Temple's inequality by Wick ordering in two dimensions

(a) A particle in two dimensions has H = −∇² + V with V = x⁴/5 − x²y²/10 + y⁴/10 + x² + xy/4 (ħ²/2m = 1). E₀ is its lowest energy. Enclose E₀ from the mean and variance of H in a Gaussian.
(b) As in (a), with V = x⁴/5 − x²y²/10 + y⁴/5 + x² + xy/4.
(c) As in (a), with V = x⁴/5 − x²y²/10 + y⁴ + x² + xy/4.

Bounds are rounded outwards (lower ones down, upper ones up), and energy variances are rounded up. Gaps and percentages come from the rounded numbers as printed.

(a) The ground state is unchanged by every reversal of coordinates that keeps V; let E₁ be the next such level. With V₀ = 4x²/9 + 4y²/9,
  V − V₀ = (1/5)(x² − y²/4 + 5/36)² + (7/80)(y² − 173/63)² + (1/2)(x + y/4)² + 3y²/160 − 3763/5670
V₀'s first such excited state is the one that grows as x² times its Gaussian, at 2/3 + 2/3 + 4/3 + 4/3 = 4, so E₁ ≥ 4 − 3763/5670 > 33/10 = ρ. If E₁ ≥ ρ, then (H − E₀)(H − ρ) ≥ 0, so a state of mean energy η < ρ and variance σ² gives Temple's bounds η − σ²/(ρ − η) ≤ E₀ ≤ η.

If a Gaussian φ² gives x the variance α, the Wick powers :x²: = x² − α, :x³: = x³ − 3αx and :x⁴: = x⁴ − 6αx² + 3α² are orthogonal, with ⟨(:xⁿ:)²⟩ = n!αⁿ. Mixed powers are their products. In them, the constant term of Hφ/φ is η and the rest gives σ².

Take φ = e^(−x²/2 − y²/2), with variances (1/2, 1/2). Then
  Hφ/φ = x⁴/5 − x²y²/10 + y⁴/10 + xy/4 − y² + 2
    = (1/5):x⁴: − (1/10):x²y²: + (1/10):y⁴: + (11/20):x²: + (1/4):xy: − (3/4):y²: + 17/10
  σ² = (1/5)²(3/2) + (1/10)²(1/4) + (1/10)²(3/2) + (11/20)²(1/2) + (1/4)²(1/4) + (3/4)²(1/2) ≤ 0.526
with 53% of that from :y²:. So η = 17/10 and E₀ ≥ 17/10 − 0.526/(33/10 − 17/10) = 1097/800 > 1.371.

Take φ = e^(−5x²/8 − 3y²/8), with variances (2/5, 2/3). Then
  Hφ/φ = x⁴/5 − x²y²/10 + y⁴/10 − 9x²/16 + xy/4 − 9y²/16 + 2
    = (1/5):x⁴: − (1/10):x²y²: + (1/10):y⁴: − (179/1200):x²: + (1/4):xy: − (81/400):y²: + 601/375
  σ² = (1/5)²(384/625) + (1/10)²(64/225) + (1/10)²(128/27) + (179/1200)²(8/25) + (1/4)²(4/15) + (81/400)²(8/9) ≤ 0.136
with 35% of that from :y⁴:. So η = 601/375 and E₀ ≥ 601/375 − 0.136/(33/10 − 601/375) > 1.522.

So 1.522 ≤ E₀ ≤ 1.603, a gap of 5.2% of the zero-point energy (1.57). Numerically (uncertified) E₀ ≈ 1.5704. On the same scale the lower bounds 1.371 and 1.522 miss it by 13% and 3.1%, and the upper bounds 1.700 and 1.603 by 8.3% and 2.1%.

(b) With V₀ = x² + y²,
  V − V₀ = (1/5)(x² − y²/2)² + (3/20)(y² − 10/3)² + (1/10)(xy + 5/4)² − 175/96
V₀'s first such excited state is the one that grows as x² times its Gaussian, at 1 + 1 + 2 + 2 = 6, so E₁ ≥ 6 − 175/96 > 41/10 = ρ.

Take φ = e^(−x²/2 − y²/2), with variances (1/2, 1/2). Then
  Hφ/φ = x⁴/5 − x²y²/10 + y⁴/5 + xy/4 − y² + 2
    = (1/5):x⁴: − (1/10):x²y²: + (1/5):y⁴: + (11/20):x²: + (1/4):xy: − (9/20):y²: + 71/40
  σ² = (1/5)²(3/2) + (1/10)²(1/4) + (1/5)²(3/2) + (11/20)²(1/2) + (1/4)²(1/4) + (9/20)²(1/2) ≤ 0.391
with 39% of that from :x²:. So η = 71/40 and E₀ ≥ 71/40 − 0.391/(41/10 − 71/40) = 29887/18600 > 1.606.

Take φ = e^(−3x²/5 − 9y²/20), with variances (5/12, 5/9). Then
  Hφ/φ = x⁴/5 − x²y²/10 + y⁴/5 − 11x²/25 + xy/4 − 81y²/100 + 21/10
    = (1/5):x⁴: − (1/10):x²y²: + (1/5):y⁴: + (1/225):x²: + (1/4):xy: − (37/200):y²: + 3743/2160
  σ² = (1/5)²(625/864) + (1/10)²(625/2916) + (1/5)²(5000/2187) + (1/225)²(25/72) + (1/4)²(25/108) + (37/200)²(50/81) ≤ 0.159
with 58% of that from :y⁴:. So η = 3743/2160 and E₀ ≥ 3743/2160 − 0.159/(41/10 − 3743/2160) > 1.665.

So 1.665 ≤ E₀ ≤ 1.733, a gap of 4.0% of the zero-point energy (1.71). Numerically (uncertified) E₀ ≈ 1.7076. On the same scale the lower bounds 1.606 and 1.665 miss it by 5.9% and 2.5%, and the upper bounds 1.775 and 1.733 by 3.9% and 1.5%.

(c) With V₀ = x² + y²,
  V − V₀ = (1/5)(x² − 3y²/2)² + (11/20)(y² − 10/11)² + (1/2)(xy + 1/4)² − 171/352
V₀'s first such excited state is the one that grows as x² times its Gaussian, at 1 + 1 + 2 + 2 = 6, so E₁ ≥ 6 − 171/352 > 11/2 = ρ.

Take φ = e^(−x²/2 − y²), with variances (1/2, 1/4). Then
  Hφ/φ = x⁴/5 − x²y²/10 + y⁴ + xy/4 − 4y² + 3
    = (1/5):x⁴: − (1/10):x²y²: + :y⁴: + (23/40):x²: + (1/4):xy: − (51/20):y²: + 93/40
  σ² = (1/5)²(3/2) + (1/10)²(1/16) + (3/32) + (23/40)²(1/2) + (1/4)²(1/8) + (51/20)²(1/8) ≤ 1.15
with 71% of that from :y²:. So η = 93/40 and E₀ ≥ 93/40 − 1.15/(11/2 − 93/40) = 9971/5080 > 1.962.

Take φ = e^(−2x²/3 − 3y²/4), with variances (3/8, 1/3). Then
  Hφ/φ = x⁴/5 − x²y²/10 + y⁴ − 7x²/9 + xy/4 − 9y²/4 + 17/6
    = (1/5):x⁴: − (1/10):x²y²: + :y⁴: − (13/36):x²: + (1/4):xy: − (23/80):y²: + 703/320
  σ² = (1/5)²(243/512) + (1/10)²(1/16) + (8/27) + (13/36)²(9/32) + (1/4)²(1/8) + (23/80)²(2/9) ≤ 0.379
with 78% of that from :y⁴:. So η = 703/320 and E₀ ≥ 703/320 − 0.379/(11/2 − 703/320) > 2.082.

So 2.082 ≤ E₀ ≤ 2.197, a gap of 5.3% of the zero-point energy (2.16). Numerically (uncertified) E₀ ≈ 2.1616. On the same scale the lower bounds 1.962 and 2.082 miss it by 9.2% and 3.7%, and the upper bounds 2.325 and 2.197 by 7.6% and 1.6%.